Certified correlations of the spin-(½, 2) Heisenberg chain

Each cell n ∈ ℤ has spins aₙ and bₙ of lengths ½ and 2 (ħ = 1), and

H = Σₙ [aₙ·bₙ + bₙ·aₙ₊₁].

Bound the mean of O = aₙ·bₙ₊₁, averaged over n, in every ground state, and then other correlations.

Bounds are rounded outwards (lower ones down, upper ones up). Widths come from the printed bounds.

The spectrum of O runs from −1.5 to 1. A matrix-product state of bond dimension χ = 16 has energy at most U = −2.47427 per cell. A ground state of H is a trial state for H + tΣₙO, so if that operator's energy is at least L(t), then t⟨O⟩ ≥ L(t) − U.

For t = 0.25, that operator is the sum of the translates of

K = 0.85 a₂·b₂ + 0.15 a₃·b₃ + 0.85 b₁·a₂ + 0.15 b₂·a₃ + 0.25 a₂·b₃.

The lowest sectors of K begin at −2.313 for total spin 3, −2.502 for 4 and −2.705 for 5. So ⟨O⟩ ≥ (−2.705 + 2.47427)/0.25 ≥ −0.923.

For t = −0.25, take

K = 0.525 a₂·b₂ + 0.475 a₃·b₃ + 0.475 b₁·a₂ + 0.525 b₂·a₃ − 0.25 a₂·b₃.

The lowest sectors of K begin at −2.282 for total spin 3, −2.3207 for 4 and −2.3208 for 5. So ⟨O⟩ ≤ (−2.321 + 2.47427)/(−0.25) ≤ −0.613.

Averaged over translations, any state's density matrix on the consecutive sites b₁, a₂, b₂, a₃, b₃, a₄, b₄ (written b₁…b₄) has equal marginals on its first and last five spins. Minimizing the energy over all such matrices, at round values of t picked with hindsight from the optimization below, gives:

t | L(t) | ⟨O⟩
−0.05 | −2.4358 | ≤ −0.769
−0.02 | −2.45891 | ≤ −0.768
−0.01 | −2.46674 | ≤ −0.753
0.01 | −2.48259 | ≥ −0.832
0.02 | −2.49060 | ≥ −0.817
0.05 | −2.5150 | ≥ −0.815

With t optimized for each side (in places only coarsely), and shown rounded, the interval closes as follows. Each row rests on separate certificates, which are not printed. Widths are fractions of the operator's spectral range.

best cluster tried of each length, by L(0) | L(0) | best t found (lower, upper) | ⟨O⟩ | width | time
a₁…b₂ | −2.50001 | 0.58, −0.0858 | −1.353 to −0.609 | 30% | 0.1 s
b₁…b₃ | −2.487 | 0.23, −0.192 | −0.921 to −0.683 | 9.5% | 0.2 s
a₁…b₃ | −2.4770 | 0.105, −0.05861 | −0.882 to −0.767 | 4.6% | 0.5 s
b₁…b₄ | −2.47463 | 0.028, −0.028 | −0.814 to −0.770 | 1.8% | 15 s

Without any U, b₁…b₄ allows −1.5 to 1; with U = −1.99999 (χ = 1), −1.357 to 0.639; with U = −2.4726 (χ = 2), −0.843 to −0.742 (valid, but not optimal).

The same method bounds other means. The last two columns, from the density matrix that gives L(0) and from the trial state, are uncertified.

operator | spectral range | proved on b₁…b₄ | width | at L(0) | trial state
aₙ·bₙ | 2.5 | −1.252 to −1.222 | 1.2% | −1.237 | −1.237
aₙ·aₙ₊₁ | 1 | 0.2034 to 0.2106 | 0.72% | 0.2071 | 0.2062
bₙ·bₙ₊₁ | 10 | 3.806 to 3.836 | 0.30% | 3.821 | 3.817
aₙ·bₙ₊₁ | 2.5 | −0.814 to −0.770 | 1.8% | −0.793 | −0.787
aₙ·aₙ₊₂ | 1 | 0.149 to 0.175 | 2.6% | 0.165 | 0.160
bₙ·bₙ₊₂ | 10 | 3.585 to 3.679 | 0.94% | 3.642 | 3.611
aₙ·bₙ₊₂ | 2.5 | −0.814 to −0.683 | 5.2% | −0.780 | −0.745

These averages over n have consequences. The spins aₙ and bₙ are entangled for at least some n, as −1.222 < −1, the limit for separable states.